A particle in a wavy disc with the harmonics 5 and 6

A hard wall follows (ρ cos t, ρ sin t), with ρ = 1 + 0.1 cos 5t − 0.02 cos 6t. Bound the lowest eigenvalue λ of the continuum −∇² inside.

Bounds, including those on the sums u and v, are rounded outwards (lower ones down, upper ones up). Percentages come from the printed bounds.

The area is 1.0052π, so Faber–Krahn gives λ ≥ 5.753. In polar coordinates, these two sums solve −∇²ψ = k²ψ exactly, for k = 2.4 and 2.54:

u = J₀(2.4r) + 7.7 J₅(2.4r) cos 5θ − 7.4 J₆(2.4r) cos 6θ
v = J₀(2.54r) + 0.05 J₁(2.54r) cos θ + 0.04 J₄(2.54r) cos 4θ + 5.4 J₅(2.54r) cos 5θ − 4 J₆(2.54r) cos 6θ

Along the part of the wall that symmetry doesn't repeat, with each term rounded to three decimals and left out if that gives zero:

t | r | u on the wall | v on the wall
0° | 1.080 | −0.093 + 0.176 − 0.038 = 0.045 | −0.161 + 0.021 + 0.004 + 0.158 − 0.028 = −0.006
15° | 1.026 | −0.029 + 0.036 = 0.007 | −0.100 + 0.023 + 0.002 + 0.033 = −0.042
30° | 0.933 | 0.088 − 0.079 + 0.017 = 0.026 | 0.018 + 0.023 − 0.001 − 0.072 + 0.013 = −0.019
45° | 0.929 | 0.094 − 0.063 = 0.031 | 0.023 + 0.019 − 0.002 − 0.058 = −0.018
60° | 1.030 | −0.034 + 0.071 − 0.029 = 0.008 | −0.104 + 0.012 − 0.002 + 0.064 − 0.022 = −0.052
75° | 1.097 | −0.112 + 0.182 = 0.070 | −0.179 + 0.005 + 0.002 + 0.164 = −0.008
90° | 1.020 | −0.022 + 0.028 = 0.006 | −0.092 + 0.003 + 0.021 = −0.068
105° | 0.903 | 0.128 − 0.076 = 0.052 | 0.058 − 0.007 + 0.001 − 0.069 = −0.017
120° | 0.930 | 0.093 − 0.045 − 0.017 = 0.031 | 0.022 − 0.013 − 0.001 − 0.041 − 0.012 = −0.045
135° | 1.071 | −0.082 + 0.120 = 0.038 | −0.151 − 0.015 − 0.004 + 0.108 = −0.062
150° | 1.107 | −0.123 + 0.170 + 0.044 = 0.091 | −0.189 − 0.018 − 0.002 + 0.152 + 0.032 = −0.025
165° | 0.974 | 0.035 − 0.029 = 0.006 | −0.036 − 0.024 + 0.001 − 0.026 = −0.085
180° | 0.880 | 0.160 − 0.070 − 0.012 = 0.078 | 0.091 − 0.028 + 0.002 − 0.064 − 0.009 = −0.008

A fine grid with a bound on the second derivative proves u ≥ 0.0023 and v ≤ −0.0053 on the whole wall. As v(0) = 1, a nodal domain of v lies inside, so λ ≤ 2.54² = 6.4516. If u were negative somewhere inside, that nodal domain would have the level 2.4², and so by Faber–Krahn an area of at least 1.004π. For r ≤ 0.1, |Jₘ(x)| ≤ (x/2)ᵐ/m! gives u ≥ J₀(0.24) − 0.001 > 0. The remaining area 0.9952π is too small. So u is positive, and by Barta λ ≥ 2.4² = 5.76. Linear programs for the coefficients, which must leave a margin for the gaps in the grid, give:

highest order | lower | upper | gap/upper | time
0 | 4.63 | 7.47 | 38% | 0.2 s
1 | 4.76 | 7.17 | 34% | 0.4 s
2 | 4.76 | 7.16 | 34% | 0.4 s
4 | 4.77 | 7.12 | 33% | 0.5 s
7 | 5.78 | 6.39 | 9.5% | 0.7 s
11 | 5.96 | 6.21 | 4.0% | 1.1 s
17 | 6.02 | 6.14 | 2.0% | 1.6 s

The best lower bound, 6.02, beats Faber–Krahn by 4.6%.